How much charge puts FeH²⁶⁺'s 3dδ level at −32?

An electron in ℝ³ has H = −½Δ − λ(26/r_A + 1/r_B) in atomic units, with A and B fixed 0.5 apart. 3dδ is the lowest level with axial angular momentum 2. We enclose the coupling λ at which its energy is −32.

Bounds are rounded outwards (lower ones down, upper ones up), and the denominator ⟨P·WP⟩ is rounded down. Gaps come from the printed bounds.

Put ξ = (r_A+r_B)/0.5, η = (r_B−r_A)/0.5 and ψ = (x+iy)²e^(−2ξ)P(ξ,η), with AB along z. Times 2r_Ar_B, the equation becomes LP = λWP, with W = 13.5ξ + 12.5η ≥ 1 and
LP = −(ξ²−1)(P_ξξ − 4P_ξ) − 6ξ(P_ξ − 2P) − (1−η²)(P_ηη − 4P) + 6ηP_η.
L is symmetric for the weight [(ξ²−1)(1−η²)]²e^(−4ξ), under which ξ and η are independent, with ⟨ξ⟩ = 235/124, ⟨ξ²⟩ = 953/248, ⟨η²⟩ = 1/7, ⟨η⁴⟩ = 1/21, ⟨η⁶⟩ = 5/231, ⟨η⁸⟩ = 5/429, ⟨η¹⁰⟩ = 1/143 and ⟨η¹²⟩ = 1/221.

λ is the lowest eigenvalue of this problem, and Temple's bound needs a floor ρ under the second. The values of 1/λ are the eigenvalues of the attraction relative to −½Δ + 32. For one charge Z they are (1/8)Z times 1/3 (once), 1/4, 1/5, …, from hydrogen's levels at m = 2. By Weyl's inequality, the sum's second is at most A's second plus B's first. So 1/λ₂ ≤ (13/4)(1/4) + (1/8)(1/3), and ρ = 48/41 will do. Adding the two top ones already gives λ ≥ 8/9.

L acts as
L(1) = 4 + 12ξ − 4η²,
L(η) = 10η + 12ξη − 4η³,
L(η²) = −2 + 18η² + 12ξη² − 4η⁴,
L(η³) = −6η + 28η³ + 12ξη³ − 4η⁵,
L(η⁴) = −12η² + 40η⁴ + 12ξη⁴ − 4η⁶,
so P = 8 + 15η + 15η² + 10η³ + 3η⁴ has LP = 2 + 96ξ + 90η + 180ξη + 202η² + 180ξη² + 220η³ + 120ξη³ + 60η⁴ + 36ξη⁴ − 40η⁵ − 12η⁶ and WP = 108ξ + 100η + 202.5ξη + 187.5η² + 202.5ξη² + 187.5η³ + 135ξη³ + 125η⁴ + 40.5ξη⁴ + 37.5η⁵.
Then ⟨P·LP⟩/⟨P·WP⟩ ≈ 4554.307/5048.898, the mean, is between 0.90203 and 0.90204, so λ ≤ 0.90204. The residual f = LP − 0.9WP is
2 − 1.2ξ − 2.25ξη + 33.25η² − 2.25ξη² + 51.25η³ − 1.5ξη³ − 52.5η⁴ − 0.45ξη⁴ − 73.75η⁵ − 12η⁶.
Averaged over η, f² is about 28.11 − 16.90ξ + 3.643ξ², and its exact coefficients give ⟨f²⟩ ≤ 10.1. The variance is at most ⟨f²/W⟩/⟨P·WP⟩, and W ≥ 1 puts that under 10.1/(1×5048.898) ≤ 0.00201. Temple's bound, mean − variance/(ρ − mean), is λ ≥ 0.90203 − 0.00201/(48/41 − 0.90204) ≥ 0.8945.

Goerisch's device recovers what W ≥ 1 wastes: for any polynomial w, ⟨f²/W⟩ ≤ 2⟨fw⟩ − ⟨Ww²⟩ + ⟨(f−Ww)²⟩/1. From 10.1 at w = 0, the best w of degrees (0,1) in ξ and η gives 9.36 (λ ≥ 0.89513), (1,2) gives 7.59 (λ ≥ 0.89643), (1,4) gives 0.977 (λ ≥ 0.90130), (2,6) gives 0.384 (λ ≥ 0.90174) and (4,8) gives 0.361 (λ ≥ 0.90176).

At w = 0, dropping any term but the 8 from 8 + 15η + 15η² + 10η³ + 3η⁴ leaves only λ ≤ 0.989 without 15η, only λ ≤ 0.933 without 15η², [0.385, 0.909] without 10η³ and [0.849, 0.903] without 3η⁴.

Lehmann's method maximizes Temple's bound over all P of given degrees in ξ and η, still with ρ = 48/41. The small w has the same degrees as P, and the large w, which the gap refers to, one more in ξ and two more in η. Each row raises whichever degree turns out to help more.
degrees | λ ≥ (small w) | λ ≥ (large w) | λ ≤ | gap/λ | time
(0,0) | none | 0.604 | 1.023 | 46% | 3 ms
(0,1) | 0.504 | 0.877 | 0.926 | 5.4% | 4 ms
(0,2) | 0.8475 | 0.8972 | 0.9052 | 0.89% | 9 ms
(0,3) | 0.8927 | 0.9009 | 0.9023 | 0.16% | 10 ms
(0,4) | 0.90025 | 0.90177 | 0.90198 | 0.023% | 20 ms
(1,4) | 0.901654 | 0.901864 | 0.901951 | 0.0096% | 50 ms
(1,5) | 0.901864 | 0.901926 | 0.901940 | 0.0016% | 70 ms
(2,5) | 0.9019144 | 0.9019334 | 0.9019384 | 0.00055% | 0.2 s
(2,6) | 0.9019313 | 0.9019368 | 0.9019380 | 0.00013% | 0.2 s

By scaling, charges 26 and 1 at the distance 0.5λ have the energy (−32)/λ². By the virial theorem, distance times energy falls as they part, so FeH²⁶⁺ at 0.5 has 3dδ below (−32)/0.901938 ≤ −35.47.